Is there a bond in the 5fδ state of BHe⁶⁺?

An electron in ℝ³ has H = −½Δ − 5/r_A − 2/r_B in atomic units, with A and B fixed R apart. In ξ = (r_A+r_B)/R and η = (r_B−r_A)/R, the level that becomes 5f in the united atom, 5fδ, has axial angular momentum m = 2, one node in ξ and one node in η. With its energy E(R), does W = E + 10/R have a well, or dip under its limit at infinite R?

Bounds are rounded outwards (lower ones down, upper ones up), with distances after "good to" rounded up. The percentage and the limit on t come from the printed numbers, and are rounded down.

4dδ and 5fδ never cross, so at large R they end at −25/32 (n = 4 on A) and −1/2 (n = 5 on A), 5fδ with parabolic numbers n₁ = 1, n₂ = 1. There W ≈ −1/2 + 8/R + 24/R³ (uncertified), which repels at long range through the charges 2 and 4 of the fragments.

With E = −2p²/R², 2r_Ar_B(H−E) is the sum of X = −∂(ξ²−1)∂ + 4/(ξ²−1) + p²(ξ²−1) − 7Rξ on ξ > 1 and Y = −∂(1−η²)∂ + 4/(1−η²) + p²(1−η²) − 3Rη on |η| < 1. X's second eigenvalue α and Y's second β grow with p and cancel at the level, so 5fδ lies above a trial energy exactly when α + β > 0 there. On Laguerre and Legendre series, X and Y are diagonal plus a sum of squares. Dropping the squares beyond a cut gives exact floors under α and β, and zeroing the coefficients beyond it gives ceilings. At R = 64, cuts at N Laguerre and L Legendre terms give:
N | L | W ≥ | W ≤ | above −1/2?
3 | 13 | −0.689 | −0.302 | undecided
3 | 15 | −0.472 | −0.338 | yes
3 | 17 | −0.455 | −0.360 | yes
3 | 19 | −0.404 | −0.370 | yes
3 | 21 | −0.380 | −0.373 | yes
3 | 24 | −0.376 | −0.374 | yes

By the virial theorem the product RE falls as R grows, with slope −⟨−½Δ⟩. So a floor under E at R keeps W ≥ −1/2 inwards as far as (RE + 10)/(−1/2). From R = 80:
E(80) ≥ −0.525, so RW ≥ 80×(−0.525) + 10 = −32, good to 64.
E(64) ≥ −0.532, so RW ≥ 64×(−0.532) + 10 = −24.048, good to 49.
E(49) ≥ −0.541, so RW ≥ 49×(−0.541) + 10 = −16.509, good to 34.
E(34) ≥ −0.559, so RW ≥ 34×(−0.559) + 10 = −9.006, good to 19.
E(19) ≥ −0.603, so RW ≥ 19×(−0.603) + 10 = −1.457, good to 3.
E(3) ≥ −0.915, so RW ≥ 3×(−0.915) + 10 = 7.255, which isn't negative.
These 6 steps (40 ms) prove W ≥ −1/2 for all R ≤ 80. They exclude neither a well above −1/2 nor one beyond 80. The 8/R alone would allow steps of 8/(1/2) ≈ 16; the first is 16, and the shortest but the last 15.

At R = 64, E ≤ −0.5311 lies at least 0.0311 under −1/2, which is at least 19.9% of the repulsion 10/64. Multiplying both charges by t and dividing R by t multiplies E by t² and the repulsion by t³, so 5fδ would dip under its limit for t < 0.199.